Two strictly correlated electrons in a double dot

In the continuous plane, the density ρ is a sum of normalized Gaussians ∝ exp(−a|r − R|²) with centres R on the z axis: weight 1.5 with a = 1 at z = 0 and weight 0.5 with a = 0.5 at z = 2. At distance d the two electrons repel with 1/d. V is the least mean repulsion of any plan, a joint distribution of their positions with density ρ.

Bounds on V are rounded outwards (lower ones down, upper ones up). Percentages come from the printed numbers.

Let s be the distance from the z axis. Each electron has ⟨z⟩ = 0.5, a variance of 1.38 in z, and ⟨s²⟩ = 0.625. The mean d² is at most 4(1.38 + 0.625), which would need a fixed centre of mass. As 1/d is falling and convex in d², V ≥ 0.353, which misses by 18% of V (in percentages, the best upper bound below stands for V). Independent electrons would repel by 0.980 (uncertified).

Putting them on opposite sides of the axis keeps ρ and maximizes d² = (z − z′)² + (s + s′)², which leaves a transport problem in the half-plane of (z, s). On a mesh, a plan that pairs cells gives an upper bound. A bilinear Kantorovich potential with u(r) + u(r′) ≤ 1/d everywhere gives V ≥ ∫ρu. Both allow for the curvature of 1/d, at most 2/d³, inside the cells, and for the density beyond the mesh.
cells | V ≥ | V ≤ | gap/V | time
18×6 | 0.367 | 0.442 | 17% | 0.3 s
30×10 | 0.4199 | 0.4346 | 3.4% | 0.6 s
48×16 | 0.4281 | 0.4325 | 1.0% | 3 s
72×24 | 0.43009 | 0.43174 | 0.38% | 22 s
108×36 | 0.43077 | 0.43145 | 0.16% | 210 s

Moving the dots, with their shapes fixed (72×24 cells):
centres | V ≥ | V ≤
0, 0.5 | 0.5077 | 0.5099
0, 1 | 0.4875 | 0.4896
0, 3 | 0.3788 | 0.3803

The rest is uncertified, from the finest mesh. For an electron at a given z, the table has the density per unit length, the mean number to its left, its partner's mean position and distance, u on and off the axis, and half the Hartree potential on the axis, which an independent partner would give. Only the potentials' slopes are comparable.
z | per length | number to the left | partner's z | distance | u, s = 0 | u, s = 0.6 | ½v_H
−1 | 0.31 | 0.12 | 0.8 | 2.1 | 0.206 | 0.171 | 0.95
−0.5 | 0.67 | 0.36 | 1.3 | 2.2 | 0.314 | 0.272 | 1.29
0 | 0.87 | 0.76 | 1.6 | 2.5 | 0.382 | 0.338 | 1.48
0.5 | 0.72 | 1.17 | −0.8 | 2.2 | 0.406 | 0.329 | 1.37
1 | 0.43 | 1.46 | −0.6 | 2.1 | 0.293 | 0.246 | 1.11
1.5 | 0.27 | 1.63 | −0.4 | 2.3 | 0.179 | 0.151 | 0.87
2 | 0.21 | 1.75 | −0.2 | 2.6 | 0.086 | 0.068 | 0.72
2.5 | 0.18 | 1.85 | −0.1 | 2.9 | 0.012 | ≈0 | 0.61
3 | 0.12 | 1.92 | 0.1 | 3.1 | −0.049 | −0.057 | 0.51
3.5 | 0.06 | 1.97 | 0.2 | 3.5 | −0.098 | −0.103 | 0.41

The plan has a correlation coefficient of −0.42 along the axis and −0.63 across it. Its mean d² is 5.935, against the limit of 8.02, and d has mean 2.391 and spread 0.47. With 1.46 electrons below z = 1, both lie on one side of it with probability 0.46; the least possible is 0.46, and independence gives 0.61.